Raising a lower bound one operator at a time: one C–N σ bond and one N–N π bond of azomethane with its N2–N3–C4 angle at 145°

Azomethane (C₂H₆N₂, SMILES C/N=N/C, with its heavy atoms numbered from the left), with its N2–N3–C4 angle set to 145°. Bond lengths in Å: C1–N2 1.43; N2–N3 1.24. We keep 4 electrons in 4 localized RHF/6-31G* orbitals, and freeze the other 28. Filled in the mean field: 1 = σ(C1–N2), 2 = π(N2–N3). Empty: 3 = π*(N2–N3), 4 = σ*(C1–N2).

Let a_p and b_p remove an up and a down electron from orbital p, and E_pq = a_p†a_q + b_p†b_q. Then H = Σ h_pq E_pq + ½ Σ (pq|rs) (E_pq E_rs − δ_qr E_ps) is defined by these rounded integrals, with h_pq = h_qp and (pq|rs) = (qp|rs) = (rs|pq). Any others are set to zero. That can drop small repulsion integrals, apart from their mean field, which we add to h. With that and the rounding, this H is only a model of the active space. Energies are in millihartree.
h11 = −2507, h22 = −1868, h33 = −1551, h44 = −1363, h14 = 242, h23 = −238
(11|11) = 784, (11|22) = 438, (11|33) = 459, (11|44) = 681, (22|22) = 527, (22|33) = 539, (22|44) = 404, (33|33) = 580, (33|44) = 427, (44|44) = 654
(12|12) = 23, (13|13) = 25, (14|14) = 167, (23|23) = 169, (24|24) = 12, (34|34) = 18
(11|14) = −65, (11|23) = 130, (22|14) = −95, (22|23) = 2, (33|14) = −109, (44|14) = −26, (44|23) = 115
(12|13) = 23, (12|24) = −14, (12|34) = −18, (13|24) = −15, (13|34) = −20, (14|23) = −53, (24|34) = 14

E₀ is the lowest energy of this finite-basis H for N↑ = 2 up and N↓ = 2 down electrons. Write u_p = a_p†a_p and d_p = b_p†b_p for the occupations. ⟨H⟩ is linear in the moments, the expectation values of normal-ordered products, which make up the reduced density matrices (RDMs). As H is real, we can take the state to be real, so that a product and its adjoint have the same moment. We also average every state over exchanging up and down, so that ⟨d1⟩ = ⟨u1⟩ and so on. Minimizing ⟨H⟩ over all values of the moments that meet a chosen set of necessary conditions is a semidefinite program, and gives a lower bound (the variational 2-RDM method, or bootstrap).

The N-representability conditions that we impose are:
- Sum rules: ⟨(N↑ − 2)X⟩ = ⟨(N↓ − 2)X⟩ = 0, where X is 1, a_p†a_q or b_p†b_q.
- Products of occupations have the moments of some probability distribution over determinants. Any other moment has the box bounds ±0.5.
- The square O†O has ⟨O†O⟩ ≥ 0 for every real combination O of the operators in a chosen basis, so that their moment matrix ⟨A†B⟩ is positive semidefinite. It has a block for each way of changing N↑ and N↓, up to exchanging them: a†a (with b†b and 1), a†b, aa, ba, a†a†, a†b†, a and a†. Complete blocks give the P (pair), Q (hole pair) and G (particle–hole) conditions.

This H is small enough to diagonalize, so we do that first. To make a trial state, we take the main kets of the exact lowest state, and optimize and round their amplitudes. This trial state, which we don't normalize, gives an upper bound. In its kets, pq creates the singlet pair a_p†b_q† + a_q†b_p†, and pp creates a_p†b_p†.
ψ = 100|11 22⟩ − 21|11 33⟩ − 8|22 44⟩ − 2|12 34⟩ + 2|33 44⟩ + |14 23⟩ − |22 33⟩
Its energy is U ≈ −5785.819, and its correlation energy, counted from its first ket, is 53. The orbitals hold 1.98, 1.91, 0.09 and 0.02 electrons. By the gap we mean U minus the lower bound, and by a gain or loss a rise or fall of the lower bound. We also solve with complete blocks beforehand, and use that bound and E₀ to judge our progress and decide when to stop.

We start with the operators that come nearest to annihilating ψ, those whose ⟨A†A⟩ in ψ is under 0.3 times its average over all states with this number and spin:
Block a†a: all but the constant, u1, u2, a3†a1, a3†a2, a4†a1, a4†a2, d1, d2, b3†b1, b3†b2, b4†b1 and b4†b2
Block a†b: all but a3†b1, a3†b2, a4†b1 and a4†b2
Block aa: all but a2a1
Block ba: all but b1a1, b2a1, b1a2 and b2a2
Block a†a†: all but a3†a4†
Block a†b†: all but a3†b3†, a3†b4†, a4†b3† and a4†b4†
Block a: a3, a4
Block a†: a1†, a2†
The bound is then −6322.

At each step we look for single operators or small groups that would rule out the current minimizer, and shortlist them, mainly by cheap estimates that use ψ. We try each candidate by solving again, and keep the one that raises the bound most per operator. Those that we show or work through are picked afterwards: the winner, and a sample that favours large gains and violations. Choices are made before rounding, and ties or very near ties are broken arbitrarily. Gains, losses and computed bounds follow from the rounded gaps, so a very small gain or loss shows as zero. Moments, matrix entries, weights and other diagnostics are each rounded from unrounded values, so they can disagree in the last digits, or show as zero when small. Numbers are computed in floating point unless they are called proved. Proved bounds are rounded outwards, and the windows between them come from the printed numbers, as do percentages. By the minimizer we mean the optimal moments, taken near their analytic centre if they aren't unique.

The dual solution is a certificate: it writes ⟨H⟩ as the bound plus nonnegative terms, such as weighted squares. A term's slack is its value in ψ, so the slacks add up to the gap and show where the bound, or ψ, falls short. In a tight certificate, an operator's square can therefore have a large weight only if the operator nearly annihilates ψ. A certificate's split into squares isn't unique, so squares that we quote in different places can come from different splits.

Step 1. The gap is 536. We try 34 candidates, and show 12.
Slack in each block or other part of the certificate, leaving out any that rounds to zero: box bounds 485, determinants 11, a†a 12, a†b 6, aa 2, ba 8, a†a† 2, a†b† 8, a 1, a† 1.
Terms with most slack, taking at most one from each block: 334(0.5 + ⟨a1†b1†b4a4⟩) has 140; 338(0.5 + ⟨a2†b2†b3a3⟩) has 101.
(a) The minimizer has ⟨a1†b2†b3a4⟩ = 0.5 (0.03 in ψ; coefficient −212 in ⟨H⟩, counting every term with this moment), ⟨u2⟩ = 1, ⟨u4⟩ = 0, ⟨u1u4⟩ = 0 and ⟨u2u3⟩ = 0. For O = a1†a4 − 0.4 b3†b2,
⟨O†O⟩ = [⟨u4⟩ − ⟨u1u4⟩] + 0.16[⟨u2⟩ − ⟨u2u3⟩] − 0.8⟨a1†b2†b3a4⟩ = 0.00 + 0.16 − 0.40 = −0.24, against 0.14 in ψ.
Adding b3†b2 would constrain ⟨a2†b2†b3a3⟩, ⟨a1†b2†b3a4⟩ and ⟨a1†a2†a4a3⟩, whose box-bound terms have slack 101 + 100 + 75 = 276. It gains 306.
(b) The minimizer has ⟨a1†b2†b4a3⟩ = 0.5 (0.02 in ψ; coefficient −60 in ⟨H⟩), ⟨u1⟩ = 1, ⟨u3⟩ = 0, ⟨u1d2⟩ = 1, ⟨u3d4⟩ = 0 and ⟨a1†b2†b1a2⟩ = 0. For O = a1†b2† + a2†b1† − 0.7 a3†b4†,
⟨O†O⟩ = 2[1 − ⟨u1⟩ − ⟨u2⟩ + ⟨u1d2⟩] + 0.49[1 − ⟨u3⟩ − ⟨u4⟩ + ⟨u3d4⟩] + 2⟨a1†b2†b1a2⟩ − 1.4⟨a1†b2†b4a3⟩ − 1.4⟨a1†b2†b3a4⟩ = 0.00 + 0.49 + 0.00 − 0.70 − 0.70 = −0.91, against 0.40 in ψ.
Adding a3†b4† would constrain ⟨a1†b2†b3a4⟩ and ⟨a1†b2†b4a3⟩, whose box-bound terms have slack 100 + 29 = 129. It gains 131.
(c) The minimizer has ⟨a2†b2†b4a4⟩ = −0.5 (0.00 in ψ; coefficient 24 in ⟨H⟩), ⟨u1u3⟩ = 0, ⟨u2u4⟩ = 0 and ⟨a1†a4†a3a2⟩ = 0. For O = a1†a3 − a2†a4 − 0.7 b4†b2,
⟨O†O⟩ = [⟨u3⟩ − ⟨u1u3⟩] + [⟨u4⟩ − ⟨u2u4⟩] + 0.49[⟨u2⟩ − ⟨u2u4⟩] + 2⟨a1†a4†a3a2⟩ − 1.4⟨a1†b2†b4a3⟩ + 1.4⟨a2†b2†b4a4⟩ = 0.00 + 0.00 + 0.49 + 0.00 − 0.70 − 0.70 = −0.91, against 0.44 in ψ.
Adding b4†b2 would constrain ⟨a1†a2†a4a3⟩, ⟨a1†b2†b4a3⟩ and ⟨a2†b2†b4a4⟩, whose box-bound terms have slack 75 + 29 + 12 = 116. It gains 113.
Gains from other candidates: a3†a1 → 127; a3†a2 → 306; a3†a2, a4†a1 and b3†b2 → 462; a4†a1 → 315; a4†a2 → 113; b4†b1 → 315; a3†b1 → 127; a4†b2 → 115; a3† → 2.
We keep a4†a1, which moves an electron from σ(C1–N2) to σ*(C1–N2).

Step 2. The gap is 221.2. We try 33 candidates, and show 13.
Slack by part: box bounds 169, determinants 1, a†a 45, a†b 5, a†b† 1.
Terms with most slack: 338(0.5 + ⟨a2†b2†b3a3⟩) has 101; the square of b1†b4 − 0.84 b2†b3 − 0.56 a2†a3 − 0.41 a1†a4 + … with weight 518 has 38; 60(0.5 − ⟨a1†b2†b4a3⟩) has 29.
(a) The minimizer has ⟨a1†b1†b3a3⟩ = −0.5 (−0.01 in ψ; coefficient 50 in ⟨H⟩), ⟨a2†b2†b3a3⟩ = −0.5 (−0.20 in ψ; coefficient 338 in ⟨H⟩), ⟨u1⟩ = 0.99, ⟨u2⟩ = 0.97, ⟨u3⟩ = 0.03, ⟨u1d1⟩ = 0.99, ⟨u2d2⟩ = 0.95, ⟨u3d3⟩ = 0.00 and ⟨a1†b1†b2a2⟩ = 0.00. For O = a1†b1† + a2†b2† + 0.7 a3†b3†,
⟨O†O⟩ = [1 − 2⟨u1⟩ + ⟨u1d1⟩] + [1 − 2⟨u2⟩ + ⟨u2d2⟩] + 0.49[1 − 2⟨u3⟩ + ⟨u3d3⟩] + 2⟨a1†b1†b2a2⟩ + 1.4⟨a1†b1†b3a3⟩ + 1.4⟨a2†b2†b3a3⟩ = 0.01 + 0.01 + 0.46 + 0.00 − 0.70 − 0.70 = −0.92, against 0.23 in ψ.
Adding a3†b3† would constrain ⟨a2†b2†b3a3⟩ and ⟨a1†b1†b3a3⟩, whose box-bound terms have slack 101 + 25 = 126. It gains 117.1.
(b) For O = b3a3 + 0.4 b1a1,
⟨O†O⟩ = ⟨u3d3⟩ + 0.16⟨u1d1⟩ + 0.8⟨a1†b1†b3a3⟩ = 0.00 + 0.16 − 0.40 = −0.24, against 0.19 in ψ.
Adding b1a1 would constrain ⟨a1†b1†b3a3⟩, whose box-bound term has slack 25. It gains 22.3.
(c) The minimizer has ⟨a2†a3⟩ = −0.50 (0.00 in ψ; coefficient −952 in ⟨H⟩), ⟨u2u3⟩ = 0 and ⟨d3a2†a3⟩ = 0.00. For O = u3 + b2†b3 + 0.8 a3†a2,
⟨O†O⟩ = ⟨u3⟩ + [⟨u3⟩ − ⟨u2u3⟩] + 0.64[⟨u2⟩ − ⟨u2u3⟩] + 2⟨d3a2†a3⟩ + 1.6⟨a2†a3⟩ + 1.6⟨a2†b2†b3a3⟩ = 0.03 + 0.03 + 0.62 + 0.00 − 0.80 − 0.80 = −0.92, against 0.38 in ψ.
Adding a3†a2 would constrain ⟨a2†b2†b3a3⟩, whose box-bound term has slack 101. It gains 140.6.
Gains from other candidates: u1 → 2.1; u1, a3†a2 and b3†b2 → 147.7; a3†a1 → 54.7; d2 → 2.1; b3†b2 → 130.5; a3†b2 → 123.0; a4†b1 → 26.9; a2a1 → 3.7; a3†b4† → 33.7; a4†b4† → 12.4.
We keep a3†a2, which moves an electron from π(N2–N3) to π*(N2–N3). To see why b2†b3 and a3†a2 go together, note that b2†b3|11 33⟩ = a3†a2|11 22⟩. These kets have amplitudes −21 and 100 in ψ, so they cancel in b2†b3 + 0.21 a3†a2. Its square averages to 0.0010 in ψ, against 0.043 for b2†b3 alone. The new certificate has a3†a2 in the square of b2†b3 − 0.46 a1†a4 − 0.4 b1†b4 + 0.27 a3†a2 + …, with weight 637, and its cross terms with a3†a2 supply all of the coefficient 338 of ⟨a2†b2†b3a3⟩ in ⟨H⟩.

Step 3. The gap is 80.6. We try 28 candidates, and show 12.
Terms with most slack: 60(0.5 − ⟨a1†b2†b4a3⟩) has 29; 50(0.5 + ⟨a1†b1†b3a3⟩) has 25.
(a) The minimizer has ⟨a1†b2†b4a3⟩ = 0.5 (0.02 in ψ; coefficient −60 in ⟨H⟩), ⟨u1d2⟩ = 0.94 and ⟨u3d4⟩ = 0.01. For O = b3a4 − 0.4 b1a2,
⟨O†O⟩ = ⟨u3d4⟩ + 0.16⟨u1d2⟩ − 0.8⟨a1†b2†b4a3⟩ = 0.01 + 0.15 − 0.40 = −0.24, against 0.14 in ψ.
Adding b1a2 would constrain ⟨a1†b2†b4a3⟩, whose box-bound term has slack 29. It gains 25.9.
(b) The minimizer has ⟨a1†b1†b3a3⟩ = −0.5 (−0.01 in ψ; coefficient 50 in ⟨H⟩), ⟨u1⟩ = 0.98, ⟨u3⟩ = 0.05 and ⟨u1u3⟩ = 0.04. For O = b1†b3 + 0.4 a3†a1,
⟨O†O⟩ = [⟨u3⟩ − ⟨u1u3⟩] + 0.16[⟨u1⟩ − ⟨u1u3⟩] + 0.8⟨a1†b1†b3a3⟩ = 0.01 + 0.15 − 0.40 = −0.24, against 0.15 in ψ.
Adding a3†a1 would constrain ⟨a1†b2†b4a3⟩ and ⟨a1†b1†b3a3⟩, whose box-bound terms have slack 29 + 25 = 54. It gains 47.9.
(c) For O = a1†a3 + 0.4 b3†b1,
⟨O†O⟩ = [⟨u3⟩ − ⟨u1u3⟩] + 0.16[⟨u1⟩ − ⟨u1u3⟩] + 0.8⟨a1†b1†b3a3⟩ = 0.01 + 0.15 − 0.40 = −0.24, against 0.15 in ψ.
Adding b3†b1 would constrain ⟨a1†b2†b4a3⟩ and ⟨a1†b1†b3a3⟩, whose box-bound terms have slack 29 + 25 = 54. It gains 47.9.
Gains from other candidates: a3†a1 and a4†a2 → 60.3; a4†a2 → 36.4; b3†b1 and b4†b2 → 60.3; b3†b2 → 6.8; b4†b1 → 4.5; a3†b1 → 22.6; a3†b2 → 30.9; b2a2 → 14.4; a3†b3† → 27.1.
We keep a3†a1, which moves an electron from σ(C1–N2) to π*(N2–N3). The new certificate has a3†a1 in the square of b3†b4 + 0.98 b2†b4 − 0.82 b1†b3 − 0.18 a3†a1 + …, with weight 168, and its cross terms with a3†a1 supply all of the coefficient −60 of ⟨a1†b2†b4a3⟩ in ⟨H⟩.

In tables, O combines the new operators, and perhaps some already in the basis, so that its square has a negative average at the minimizer.

Step 4. The gap is 32.7. We try 22 candidates, and show 7.
The off-diagonal moments that lower the minimizer's energy most, relative to ψ, are ⟨d1a2†a3⟩ = −0.04 (0.00 in ψ; coefficient 520 in ⟨H⟩), ⟨a1†b1†b4a4⟩ = −0.13 (−0.08 in ψ; coefficient 334 in ⟨H⟩), ⟨u1a2†a3⟩ = −0.034 (0.000 in ψ; coefficient 428 in ⟨H⟩) and ⟨a2†b2†b4a4⟩ = −0.5 (0.00 in ψ; coefficient 24 in ⟨H⟩).
The minimizer has ⟨a2†b2†b4a4⟩ = −0.5 (0.00 in ψ; coefficient 24 in ⟨H⟩), ⟨u2⟩ = 0.95, ⟨u4⟩ = 0.02, ⟨u2d2⟩ = 0.90 and ⟨u4d4⟩ = 0.00. For O = a2†b2† + 0.4 a4†b4†,
⟨O†O⟩ = [1 − 2⟨u2⟩ + ⟨u2d2⟩] + 0.16[1 − 2⟨u4⟩ + ⟨u4d4⟩] + 0.8⟨a2†b2†b4a4⟩ = 0.00 + 0.15 − 0.40 = −0.25, against 0.20 in ψ.
Adding a4†b4† gains 14.5.
Other candidates:
add | O | ⟨O†O⟩ | in ψ | gain
a4†a2 | b2†b4 + 0.4 a4†a2 | −0.23 | 0.15 | 12.4
a4†b1 | a1†b4 − 0.1 a4†b1 | −0.013 | 0.0008 | 3.8
a4†b2 | a2†b4 − 0.4 a4†b2 | −0.24 | 0.15 | 11.3
b2a1 | b4a3 − 0.1 b2a1 | −0.0027 | 0.0072 | 0.5
b2a2 | b4a4 + 0.4 b2a2 | −0.25 | 0.16 | 15.3
a4†b3† | a2†b1† + 0.4 a3†b1† − 0.1 a4†b3† | −0.0068 | 0.0083 | 0.9
We keep b2a2, which takes a pair from π(N2–N3). Note that b3a3|11 33⟩ = b2a2|11 22⟩. These kets have amplitudes −21 and 100 in ψ, so they cancel in b3a3 + 0.21 b2a2. Its square averages to 0.00011 in ψ, against 0.042 for b3a3 alone. The new certificate has b2a2 in the square of b3a3 + 0.2 b2a2 − 0.17 b3a2 − 0.17 b2a3 + …, with weight 526, and its cross terms with b2a2 supply 208 of the coefficient 338 of ⟨a2†b2†b3a3⟩ in ⟨H⟩.

If a square averages to −v at the minimizer, forcing it up to zero should raise the bound by about kv²/2, where k is its stiffness. A new operator often gains more than that, since it allows other squares too. One extra solve gives the stiffness of every square: 1/k = gᵀ(∇²Φ)⁻¹g, where g is the gradient of that average with respect to the independent moments, and Φ = −μ Σ log det is the interior-point solver's barrier, summed over the blocks and scalar inequalities, at the central path's point with μ = gap/200. These estimates can be a poor guide, so we leave them out at steps where box bounds account for much of the gap, and out of a step's table, or its set of worked examples, if that has an estimate far above the gap.

Step 5. The gap is 17.44. We try 27 candidates, and show 9.
(a) The minimizer has ⟨a1†a2†a4a3⟩ = −0.09 (−0.01 in ψ; coefficient 152 in ⟨H⟩) and ⟨a1†b1†b4a4⟩ = −0.13 (−0.08 in ψ; coefficient 334 in ⟨H⟩). For A = b1†b4, B = a2†a3, C = a4†a1 and D = b3†b2,
⟨A†A⟩ = ⟨u4⟩ − ⟨u1u4⟩ = 0.017
⟨A†B⟩ = ⟨a1†b3†b2a4⟩ = −0.011, ⟨B†B⟩ = ⟨u3⟩ − ⟨u2u3⟩ = 0.045
⟨A†C⟩ = ⟨a1†b1†b4a4⟩ = −0.127, ⟨B†C⟩ = −⟨a1†a2†a4a3⟩ = 0.086, ⟨C†C⟩ = ⟨u1⟩ − ⟨u1u4⟩ = 0.98
⟨A†D⟩ = −⟨a1†a2†a4a3⟩ = 0.086, ⟨B†D⟩ = ⟨a2†b2†b3a3⟩ = −0.190, ⟨C†D⟩ = ⟨a1†b3†b2a4⟩ = −0.01, ⟨D†D⟩ = ⟨u2⟩ − ⟨u2u3⟩ = 0.96
So O = A − 0.8B + 0.2C − 0.2D has ⟨O†O⟩ = −0.032, against 0.014 in ψ.
Adding b3†b2 would give the enlarged matrix the lowest eigenvalue −0.021, whose eigenvector's square has stiffness 29000, which suggests a gain of 6.4. It gains 5.46.
(b) The minimizer has ⟨a1†b1†b4a4⟩ = −0.127 (−0.08 in ψ; coefficient 334 in ⟨H⟩), ⟨u4d4⟩ = 0.0030 (0.0065 in ψ) and ⟨u1d1⟩ = 0.97. For O = b4a4 + 0.1 b1a1,
⟨O†O⟩ = ⟨u4d4⟩ + 0.01⟨u1d1⟩ + 0.2⟨a1†b1†b4a4⟩ = 0.0030 + 0.0097 − 0.0254 = −0.0127, against 0.0004 in ψ.
Adding b1a1 would give eigenvalue −0.019 and stiffness 25000, so we expect 4.5. It gains 4.32.
(c) The minimizer has ⟨u1d1⟩ = 0.968 (0.991 in ψ) and ⟨a1†b1†b4a4⟩ = −0.13 (−0.08 in ψ; coefficient 334 in ⟨H⟩). For A = a1†b1† and B = a4†b4†,
⟨A†A⟩ = 1 − 2⟨u1⟩ + ⟨u1d1⟩ = 0.003
⟨A†B⟩ = ⟨a1†b1†b4a4⟩ = −0.127, ⟨B†B⟩ = 1 − 2⟨u4⟩ + ⟨u4d4⟩ = 0.97
So O = A + 0.1B has ⟨O†O⟩ = −0.013, against 0.0005 in ψ.
Adding a4†b4† would give eigenvalue −0.016 and stiffness 29000, so we expect 3.7. It gains 3.38.
Gains from other candidates: u1 → 0.36; a4†a2 and b3†b1 → 2.67; a4†a2, b3†b1 and b4†b2 → 3.44; b4†b1 → 5.43; a4†b1 → 4.25; a3†b3† → 4.19.
We keep b3†b2, which moves an electron from π(N2–N3) to π*(N2–N3). Note that a2†a3|11 33⟩ = b3†b2|11 22⟩. These kets have amplitudes −21 and 100 in ψ, so they cancel in a2†a3 + 0.21 b3†b2. Its square averages to 0.0010 in ψ, against 0.043 for a2†a3 alone. The new certificate has b3†b2 in the square of b1†b4 − 0.9 a2†a3 − 0.62 b2†b3 − 0.2 b3†b2 + …, with weight 254, and its cross terms with b3†b2 supply 103 of the coefficient 152 of ⟨a1†a2†a4a3⟩ in ⟨H⟩.

Step 6. The gap is 11.98. We try 25 candidates, and show 9.
Slack by part: determinants 0.4, a†a 7.9, a†b 1.9, aa 0.1, ba 0.4, a†a† 0.1, a†b† 1.2.
Terms with most slack: the square of b2†b4 − 0.83 b1†b3 + 0.66 b3†b4 − 0.31 a1†a2 + … with weight 207 has 3.6; the square of a1†b2 − 0.88 a1†b3 − 0.56 a2†b4 + 0.45 a3†b4 + … with weight 123 has 1.4.
(a) The minimizer has ⟨a1†b2†b4a3⟩ = 0.079 (0.02 in ψ; coefficient −60 in ⟨H⟩), ⟨u2⟩ = 0.95, ⟨u3⟩ = 0.045, ⟨u4⟩ = 0.016, ⟨u1d4⟩ = 0.010, ⟨u2d3⟩ = 0.003, ⟨a1†b3†b4a2⟩ = 0.003 and ⟨a2†b2†b3a3⟩ = −0.201. For O = a1†b4 − a2†b3 + 0.3 a3†b2,
⟨O†O⟩ = [⟨u4⟩ − ⟨u1d4⟩] + [⟨u3⟩ − ⟨u2d3⟩] + 0.09[⟨u2⟩ − ⟨u2d3⟩] + 2⟨a1†b3†b4a2⟩ − 0.6⟨a1†b2†b4a3⟩ + 0.6⟨a2†b2†b3a3⟩ = 0.006 + 0.042 + 0.085 + 0.006 − 0.047 − 0.121 = −0.029, against 0.014 in ψ.
Adding a3†b2 would give eigenvalue −0.019 and stiffness 13000, so we expect 2.3. It gains 4.99.
(b) The minimizer has ⟨a1†b1†b4a4⟩ = −0.118 (−0.08 in ψ; coefficient 334 in ⟨H⟩), ⟨u1d1⟩ = 0.97 and ⟨u4d4⟩ = 0.006. For O = b4a4 + 0.1 b1a1,
⟨O†O⟩ = ⟨u4d4⟩ + 0.01⟨u1d1⟩ + 0.2⟨a1†b1†b4a4⟩ = 0.0060 + 0.0097 − 0.0236 = −0.0079, against 0.00038 in ψ.
Adding b1a1 would give eigenvalue −0.016 and stiffness 22000, so we expect 2.8. It gains 2.77.
(c) The minimizer has ⟨a1†b1†b3a3⟩ = −0.066 (−0.01 in ψ; coefficient 50 in ⟨H⟩), ⟨u1d1⟩ = 0.975 (0.991 in ψ), ⟨u1⟩ = 0.984, ⟨u2⟩ = 0.955, ⟨u2d2⟩ = 0.952, ⟨u3d3⟩ = 0.04 and ⟨a1†b1†b2a2⟩ = −0.003. For O = a1†b1† + a2†b2† + 0.3 a3†b3†,
⟨O†O⟩ = [1 − 2⟨u1⟩ + ⟨u1d1⟩] + [1 − 2⟨u2⟩ + ⟨u2d2⟩] + 0.09[1 − 2⟨u3⟩ + ⟨u3d3⟩] + 2⟨a1†b1†b2a2⟩ + 0.6⟨a1†b1†b3a3⟩ + 0.6⟨a2†b2†b3a3⟩ = 0.007 + 0.042 + 0.086 − 0.006 − 0.040 − 0.121 = −0.032, against 0.013 in ψ.
Adding a3†b3† would give eigenvalue −0.025 and stiffness 9900, so we expect 3.1. It gains 4.68.
Gains from other candidates: u1 → 0.76; u1 and d2 → 4.65; d1 and d2 → 4.65; a3†b1 → 0.55; a3†b2 and a4†b1 → 6.67; b2a1 and b1a2 → 0.49.
We keep a3†b2, which moves an electron from π(N2–N3) to π*(N2–N3) and flips its spin. Note that a2†b3|11 33⟩ = −a3†b2|11 22⟩. These kets have amplitudes −21 and 100 in ψ, so they cancel in a2†b3 − 0.21 a3†b2. Its square averages to 0.00041 in ψ, against 0.043 for a2†b3 alone. The new certificate has a3†b2 in the square of a2†b3 + 0.69 a2†b2 − 0.22 a3†b2 + 0.2 a1†b1 + …, with weight 388, and its cross terms with a3†b2 supply 170 of the coefficient 338 of ⟨a2†b2†b3a3⟩ in ⟨H⟩.

Step 7. The gap is 6.99. We try 20 candidates.
Slack by part: determinants 0.1, a†a 4.5, a†b 1.2, aa 0.1, ba 0.7, a†a† 0.1, a†b† 0.3.
Terms with most slack: the square of b1†b3 − 0.53 b2†b4 − 0.44 b3†b4 − 0.41 a3†a4 + … with weight 261 has 2.5; the square of a2†b3 − 0.48 a1†b4 + 0.47 a2†b2 + 0.28 a1†b1 + … with weight 235 has 0.8.
Off the diagonal, the energy is lowered most by ⟨a1†b1†b4a4⟩ = −0.100 (−0.080 in ψ; coefficient 334 in ⟨H⟩), ⟨d1a2†a3⟩ = −0.008 (0.000 in ψ; coefficient 520 in ⟨H⟩), ⟨d2a1†a4⟩ = 0.009 (0.000 in ψ; coefficient −380 in ⟨H⟩) and ⟨a1†b1†b3a3⟩ = −0.07 (−0.01 in ψ; coefficient 50 in ⟨H⟩).
As a check, we then solve for each operator not yet in block a†a, with these gains: the constant → 0.03; u1 → 0.02; u2 → 0.06; a4†a2 → 0.51; d1 → 0.03; d2 → 0.04; b3†b1 → 0.02; b4†b1 → 0.27; b4†b2 → 0.11.
And for each not yet in block a†b: a3†b1 → 0.01; a4†b1 → 1.68; a4†b2 → 0.00.
And for each not yet in block ba: b1a1 → 2.09; b2a1 → 0.00; b1a2 → 0.00.
And for each not yet in block a†b†: a3†b3† → 1.19; a3†b4† → 0.00; a4†b3† → 0.00; a4†b4† → 1.01.
The best of these is also the best of our candidates. We keep b1a1, which takes a pair from σ(C1–N2). Note that b4a4|22 44⟩ = b1a1|11 22⟩. These kets have amplitudes −8 and 100 in ψ, so they cancel in b4a4 + 0.08 b1a1. Its square averages to 0.000010 in ψ, against 0.0065 for b4a4 alone. The new certificate has b1a1 in the square of b4a4 + 0.47 b3a3 + 0.2 b4a1 + 0.11 b1a1 + …, with weight 253, and its cross terms with b1a1 supply 54 of the coefficient 334 of ⟨a1†b1†b4a4⟩ in ⟨H⟩.

Step 8. The gap is 4.90. We try 22 candidates, and show 6.
Terms with most slack: the square of b2†b4 − 0.9 b1†b3 + 0.62 a3†a4 + 0.62 b3†b4 + … with weight 164 has 1.6; the square of a2†b3 + 0.8 a2†b2 − 0.26 a1†b4 − 0.22 a3†b2 + … with weight 291 has 0.8; the square of b3a3 − 0.46 b3a2 − 0.46 b2a3 + 0.21 b2a2 + … with weight 299 has 0.37.
Off the diagonal, the energy is lowered most by ⟨d1a2†a3⟩ = −0.008 (0.000 in ψ; coefficient 520 in ⟨H⟩), ⟨a1†b1†b4a4⟩ = −0.092 (−0.080 in ψ; coefficient 334 in ⟨H⟩) and ⟨d2a1†a4⟩ = 0.009 (0.000 in ψ; coefficient −380 in ⟨H⟩).
add | lowest eigenvector of the enlarged matrix | eigenvalue −v | eigenvector's square in ψ | k | kv²/2 | gain
d1, d2 | 0.5 a2†a3 + 0.4 d1 − 0.4 d2 + 0.3 a1†a4 + … | −0.0028 | 0.00087 | 150000 | 0.59 | 0.58
b3†b1 | 0.6 a2†a4 − 0.6 b2†b4 − 0.3 a1†a3 − 0.05 b3†b1 + … | −0.0010 | 0.0023 | 120000 | 0.06 | 0.04
a4†b1 | 0.7 a1†b4 − 0.6 a2†b3 − 0.2 a1†b1 − 0.09 a4†b1 + … | −0.0073 | 0.00085 | 62000 | 1.7 | 1.11
b2a1, b1a2 | 0.7 b4a3 + 0.7 b3a4 − 0.1 b4a2 − 0.1 b2a4 + … | −0.0017 | 0.0012 | 44000 | 0.06 | 0.03
a3†b3† | 0.7 a2†b2† + 0.6 a1†b1† + 0.2 a1†b4† + 0.2 a3†b3† + … | −0.0066 | 0.0024 | 10000 | 0.22 | 0.37
a4†b4† | 0.8 a1†b1† + 0.4 a1†b4† + 0.4 a4†b1† + 0.08 a4†b4† + … | −0.0039 | 0.0017 | 40000 | 0.30 | 0.28
We keep a4†b1, which moves an electron from σ(C1–N2) to σ*(C1–N2) and flips its spin. The new certificate has a4†b1 in the square of a1†b4 − 0.64 a2†b3 − 0.44 a1†b1 − 0.11 a4†b1 + …, with weight 141, and its cross terms with a4†b1 supply −19 of the coefficient −60 of ⟨a1†b2†b4a3⟩ in ⟨H⟩.

Step 9. The gap is 3.79. We try 22 candidates, and show 11.
(a) The minimizer has ⟨a1†b1†b2a2⟩ = −0.008 (0.002 in ψ; coefficient 46 in ⟨H⟩) and ⟨a1†b1†b3a3⟩ = −0.033 (−0.009 in ψ; coefficient 50 in ⟨H⟩). For A = a2†b2†, B = a1†b1† and C = a3†b3†,
⟨A†A⟩ = 1 − 2⟨u2⟩ + ⟨u2d2⟩ = 0.043
⟨A†B⟩ = ⟨a1†b1†b2a2⟩ = −0.008, ⟨B†B⟩ = 1 − 2⟨u1⟩ + ⟨u1d1⟩ = 0.009
⟨A†C⟩ = ⟨a2†b2†b3a3⟩ = −0.200, ⟨B†C⟩ = ⟨a1†b1†b3a3⟩ = −0.033, ⟨C†C⟩ = 1 − 2⟨u3⟩ + ⟨u3d3⟩ = 0.96
So O = A + 0.8B + 0.2C has ⟨O†O⟩ = −0.016, against 0.0045 in ψ.
Adding a3†b3† would give eigenvalue −0.010 and stiffness 12000, so we expect 0.60. It gains 0.67.
(b) The minimizer has ⟨a3†b4†b3a4⟩ = 0.0004 (0.0011 in ψ; coefficient 36 in ⟨H⟩), ⟨a1†b2†b4a3⟩ = 0.0238 (0.019 in ψ; coefficient −60 in ⟨H⟩), ⟨a1†b2†b3a4⟩ = 0.0309 (0.0290 in ψ; coefficient −212 in ⟨H⟩), ⟨u1d2⟩ = 0.95, ⟨u3d4⟩ = 0.0018 and ⟨a1†b2†b1a2⟩ = 0.00. For O = b4a3 + b3a4 − 0.06 b2a1 − 0.06 b1a2,
⟨O†O⟩ = 2⟨u3d4⟩ + 0.0072⟨u1d2⟩ + 2⟨a3†b4†b3a4⟩ − 0.24⟨a1†b2†b4a3⟩ − 0.24⟨a1†b2†b3a4⟩ + 0.0072⟨a1†b2†b1a2⟩ = 0.00360 + 0.00684 + 0.00080 − 0.00571 − 0.00742 + 0.00000 = −0.00189, against 0.00074 in ψ.
Adding b2a1 and b1a2 would give eigenvalue −0.0012 and stiffness 65000, so we expect 0.05. They gain 0.02, though neither helps alone.
Gains from other candidates: a4†a2, b3†b1 and b4†b2 → 0.33; a4†a2 and b4†b2 → 0.30; b4†b1 → 0.39; b4†b2 → 0.10; a3†b1 → 0.01; a3†b1 and a4†b2 → 0.13; a3†b3† and a4†b4† → 0.94; a4†b3† → 0.01; a4†b4† → 0.13.
We keep a3†b3†, which puts a pair into π*(N2–N3). The new certificate has a3†b3† in the square of a2†b2† − 0.32 a2†b3† − 0.32 a3†b2† + 0.22 a3†b3† + …, with weight 198, and its cross terms with a3†b3† supply 85 of the coefficient 338 of ⟨a2†b2†b3a3⟩ in ⟨H⟩.

Step 10. The gap is 3.12. We try 22 candidates, and show 6.
Slack by part: determinants 0.18, a†a 1.69, a†b 0.38, aa 0.09, ba 0.24, a†a† 0.08, a†b† 0.46.
Terms with most slack: the square of a3†a4 + 0.89 b3†b4 − 0.83 b1†b3 + 0.66 b2†b4 + … with weight 62 has 0.8; the square of a2†b3† + a3†b2† − 0.54 a1†b4† − 0.54 a4†b1† + … with weight 80 has 0.31; the square of a2†b3 + 0.78 a2†b2 + 0.76 a1†b4 + 0.59 a3†b3 + … with weight 126 has 0.27.
Off the diagonal, the energy is lowered most by ⟨d1a2†a3⟩ = −0.005 (0.000 in ψ; coefficient 520 in ⟨H⟩), ⟨a1†b1†b4a4⟩ = −0.086 (−0.080 in ψ; coefficient 334 in ⟨H⟩) and ⟨d2a1†a4⟩ = 0.005 (0.000 in ψ; coefficient −380 in ⟨H⟩).
add | eigenvector | −v | in ψ | k | kv²/2 | gain
a4†a2 | 0.8 b1†b3 − 0.5 b2†b4 − 0.3 a1†a3 − 0.03 a4†a2 + … | −0.00082 | 0.0013 | 200000 | 0.07 | 0.13
a4†a2, b3†b1, b4†b2 | 0.6 a1†a3 − 0.6 b1†b3 − 0.4 a2†a4 + 0.4 b2†b4 + … | −0.0023 | 0.0011 | 79000 | 0.21 | 0.28
b4†b1 | 0.6 a1†a4 + 0.6 b1†b4 − 0.3 a2†a3 + 0.07 b4†b1 + … | −0.0012 | 0.00031 | 660000 | 0.48 | 0.46
a4†b2 | 0.9 a1†b3 − 0.3 a1†b2 + 0.09 a2†b4 + 0.03 a4†b2 + … | −0.00060 | 0.0010 | 140000 | 0.03 | 0.01
b2a1, b1a2 | 0.7 b4a3 + 0.7 b3a4 − 0.06 b4a2 − 0.06 b2a4 + … | −0.0018 | 0.00050 | 83000 | 0.13 | 0.08
a4†b4† | 0.8 a1†b1† + 0.6 a2†b2† + 0.2 a2†b3† + 0.07 a4†b4† + … | −0.0034 | 0.00029 | 58000 | 0.34 | 0.27
We keep b4†b1, which moves an electron from σ(C1–N2) to σ*(C1–N2).

Step 11. The gap is 2.657. We try 20 candidates, and show 7.
(a) The minimizer has ⟨a1†b2†b3a4⟩ = 0.036 (0.029 in ψ; coefficient −212 in ⟨H⟩). For A = a1†b2†, B = a4†b3† and C = a3†b4†,
⟨A†A⟩ = 1 − ⟨u1⟩ − ⟨u2⟩ + ⟨u1d2⟩ = 0.0010
⟨A†B⟩ = ⟨a1†b2†b3a4⟩ = 0.036, ⟨B†B⟩ = 1 − ⟨u3⟩ − ⟨u4⟩ + ⟨u3d4⟩ = 0.95
⟨A†C⟩ = ⟨a1†b2†b4a3⟩ = 0.023, ⟨B†C⟩ = ⟨a3†b4†b3a4⟩ = 0.00, ⟨C†C⟩ = 1 − ⟨u3⟩ − ⟨u4⟩ + ⟨u3d4⟩ = 0.95
So O = A − 0.04B − 0.02C has ⟨O†O⟩ = −0.00090, against 0.00042 in ψ.
Adding a3†b4† and a4†b3† would give eigenvalue −0.0026 and stiffness 88000, so we expect 0.30. They gain 0.179, and separately they gain 0.033 and 0.033.
(b) The minimizer has ⟨a1†b1†b3a3⟩ = −0.021 (−0.009 in ψ; coefficient 50 in ⟨H⟩). For A = a1†b1†, B = a2†b2†, C = a3†b3† and D = a4†b4†,
⟨A†A⟩ = 1 − 2⟨u1⟩ + ⟨u1d1⟩ = 0.0081
⟨A†B⟩ = ⟨a1†b1†b2a2⟩ = 0.0016, ⟨B†B⟩ = 1 − 2⟨u2⟩ + ⟨u2d2⟩ = 0.0426
⟨A†C⟩ = ⟨a1†b1†b3a3⟩ = −0.0209, ⟨B†C⟩ = ⟨a2†b2†b3a3⟩ = −0.1993, ⟨C†C⟩ = 1 − 2⟨u3⟩ + ⟨u3d3⟩ = 0.956
⟨A†D⟩ = ⟨a1†b1†b4a4⟩ = −0.086, ⟨B†D⟩ = ⟨a2†b2†b4a4⟩ = −0.006, ⟨C†D⟩ = ⟨a3†b3†b4a4⟩ = 0.002, ⟨D†D⟩ = 1 − 2⟨u4⟩ + ⟨u4d4⟩ = 0.99
So O = A + 0.9B + 0.2C + 0.1D has ⟨O†O⟩ = −0.0047, against 0.00038 in ψ.
Adding a4†b4† would give eigenvalue −0.0029 and stiffness 59000, so we expect 0.25. It gains 0.236.
Gains from other candidates: u1 and d2 → 0.441; a4†a2 → 0.081; a3†b1 → 0.022; b2a1 and b1a2 → 0.129; a4†b3† → 0.033.
We keep a4†b4†, which puts a pair into σ*(C1–N2).

Step 12. The gap is 2.421. We try 16 candidates, and show 6.
add | eigenvector | −v | in ψ | k | kv²/2 | gain
1 | 0.7 a1†a4 + 0.7 b1†b4 − 0.3 a2†a3 − 0.03 + … | −0.00077 | 0.00094 | 150000 | 0.044 | 0.109
u1 | 0.6 a1†a4 + 0.6 b1†b4 − 0.3 b2†b3 − 0.03 u1 + … | −0.00079 | 0.0010 | 150000 | 0.047 | 0.111
a3†b1 | 0.8 a2†b4 − 0.5 a1†b3 + 0.2 a1†b2 + 0.04 a3†b1 + … | −0.00071 | 0.00091 | 170000 | 0.043 | 0.007
a4†b2 | 0.9 a1†b3 + 0.3 a2†b4 − 0.2 a1†b2 + 0.03 a4†b2 + … | −0.00089 | 0.00060 | 210000 | 0.083 | 0.013
b2a1, b1a2 | 0.7 b4a3 + 0.7 b3a4 − 0.05 b4a2 − 0.05 b2a4 + … | −0.0024 | 0.00046 | 93000 | 0.27 | 0.160
a3†b4†, a4†b3† | 0.7 a1†b2† + 0.7 a2†b1† + 0.1 a1†b3† + 0.1 a3†b1† + … | −0.0027 | 0.00057 | 110000 | 0.40 | 0.213
We keep u1, which counts the up electrons in σ(C1–N2).

With 12 operators added, the bound is −5788.129 and the gap is 2.310. We stop here, because little is left to gain in this way.

To judge what completing one block would gain, we can add up kv²/2 over the negative eigenvectors that it would have at the last minimizer:
block | lowest eigenvalue | Σ kv²/2 | gain
a†a | −0.0010 | 0.39 | 0.269
a†b | −0.0011 | 0.11 | 0.023
aa | 0 | 0 | 0.000
ba | −0.0023 | 0.20 | 0.116
a†a† | 0 | 0 | 0.000
a†b† | −0.0025 | 0.30 | 0.162
Completing every block, which gives all of P, Q and G, would leave a gap of 1.911. Adding the T1 and T2 conditions as well, ⟨O†O + OO†⟩ ≥ 0 for every cubic O, would leave 0.117.

The sum-of-squares certificate for the conditions that we chose, rounded to rational numbers and verified in exact arithmetic, proves E₀ ≥ −5788.129. These are some of its main squares:
weight | operator | slack
961 | a1†a4 + 0.38 b1†b4 − 0.14 b2†b3 − 0.11 a2†a3 + … | 0.15
363 | a1†b4 − 0.31 a4†b4 − 0.28 a1†b1 − 0.1 a2†b3 + … | 0.10
214 | a2†b3 + 0.61 a2†b2 + 0.57 a3†b3 − 0.21 a3†b2 + … | 0.17
158 | b3a3 − 0.45 b3a2 − 0.45 b2a3 + 0.26 b4a4 + … | 0.14
149 | b2†b3 + 0.8 a2†a3 + 0.21 a3†a2 + 0.17 b3†b2 + … | 0.09
75 | a2†b2† − 0.91 a2†b3† − 0.91 a3†b2† + 0.21 a3†b3† + … | 0.18
Since a1†a4 takes an electron from the nearly empty σ*(C1–N2), it nearly annihilates ψ, and its square averages to only 0.0074 there.

With the trial state, we have proved −5788.129 ≤ E₀ ≤ −5785.819, a window of 2.310, or 4.4% of ψ's correlation energy. Our earlier diagonalization gave E₀ ≈ −5785.929, so the lower bound is off by 2.200 and the upper by 0.110.